2 particles with the Coulomb repulsion 1/r in a periodic 3D cell

2 identical classical particles lie in a periodic cell of volume 2, which is a right prism over a 60° rhombus, with c/a = √(8/3). They and their images interact by v(r) = 1/r, in a uniform neutralizing background. Enclose e₀, the least value of the energy per particle e.

Bounds, including those on the frustration, are rounded outwards (lower ones down, upper ones up). Gaps come from the printed bounds.

The edges are 1.122, 1.122, 1.833, and the wave exp(2πik·x) with indices (n₁ n₂ n₃) has k² = q/30.238, where q = 32n₁² + 32n₂² + 9n₃² − 32n₁n₂. Take Ewald's split v = s + w with s = erfc(√π r)/r, and let a hat denote the Fourier transform. Then e = b + ½ Σ s(r) + ½ Σ m ŵ(k). The first sum is over a particle's partners and images, averaged over particles, and the second over k ≠ 0, with m = |Σ exp(2πik·x)|²/4. The constant is b = [−ŝ(0) − w(0)]/2 = −1.5. Both sums are nonnegative, and a particle's own images give 0.013098, so e₀ ≥ −1.4870.

A Bravais lattice fits if its reciprocal basis has integer indices with determinant ±2. The best found are:
basis | q | first three r (partners) | ½ Σ s | ½ Σ m ŵ | e, at most
(1 0 0) (0 1 1) (0 1 −1) | 32, 41, 41 | 1.075 (4), 1.122 (6), 1.336 (4) | 0.0274887763 | 0.0306952200 | −1.441816003
(1 0 0) (0 1 0) (0 0 2) | 32, 32, 36 | 0.916 (2), 1.122 (6), 1.449 (12) | 0.0378 | 0.0396 | −1.4226
(0 0 1) (1 0 0) (1 2 0) | 9, 32, 96 | 0.561 (2), 0.972 (2), 1.122 (6) | 0.313 | 0.444 | −0.743
The best of 303 numerical descents is lower by 0.002267839. Its fractional coordinates are about (0 0 0), (0.33 0.33 0.5). A particle's nearest partners average 12 at 1.12, and its verified energy gives e₀ ≤ −1.444083842.

Following Delsarte and Yudin, move a function g(x) = Σ g_k cos(2πk·x)/2 from the first sum to the second. Both stay nonnegative if g lies below s summed over images and g_k ≥ −ŵ(k), and the bound rises by [g₀ − g(0)]/2. Linear programs find g, and Taylor bounds on boxes prove the inequality. Gaps are relative to the 0.0559 between b and the upper bound. Unused waves have g_k = 0, so their ½ Σ m ŵ is dropped, which is listed for the best trial on the same scale. The relaxed (dual) optimum can give an unused wave an impossible m ≤ −0.002, and the first with k² < 5.5 is named.
q up to | waves | lower bound | gap | dropped | violated | seconds
9 | 2 | −1.4737 | 53% | 53% | – | 0.06
36 | 10 | −1.4593 | 27% | 27% | – | 0.06
68 | 34 | −1.4441018 | 0.032% | under 0.1% | – | 0.07 (second of two passes)
105 | 54 | −1.44408773 | 0.0070% | under 0.1% | – | 0.07
144 | 98 | −1.444083866 | 4.3×10⁻⁵% | under 0.1% | – | 0.08 (second of two passes)
So −1.444083866 ≤ e₀ ≤ −1.444083842. The smallest gaps also reflect the solver's tolerance, which tightens from row to row.

Some waves of the best certificate, with m averaged over those related by symmetry (uncertified; 0 means zero within the solvers' tolerance):
indices | number | q | k | ŵ | ŵ + g_k | m, relaxed | m, trial
(0 0 1) | 2 | 9 | 0.546 | 0.420 | 0.0034 | 0 | 0
(1 1 0) | 6 | 32 | 1.029 | 0.0108 | 0 | 0.25 | 0.25
(0 0 2) | 2 | 36 | 1.091 | 0.00635 | 0 | 1 | 1
(1 1 1) | 12 | 41 | 1.164 | 0.00332 | 0 | 0.75 | 0.75
(1 1 2) | 12 | 68 | 1.500 | 0.000121 | 0 | 0.25 | 0.25
(0 0 3) | 2 | 81 | 1.637 | 2.63×10⁻⁵ | 0.0010 | 0 | 0
(2 1 0) | 6 | 96 | 1.782 | 4.67×10⁻⁶ | 0 | 1 | 1
(2 1 1) | 12 | 105 | 1.863 | 1.68×10⁻⁶ | 2.9×10⁻⁵ | 0 | 0
(1 1 3) | 12 | 113 | 1.933 | 6.79×10⁻⁷ | 0 | 0.75 | 0.75

The infinite bcc crystal has e = −1.444230752. This cell provably frustrates it, by between 0.000146 and 0.000147 per particle.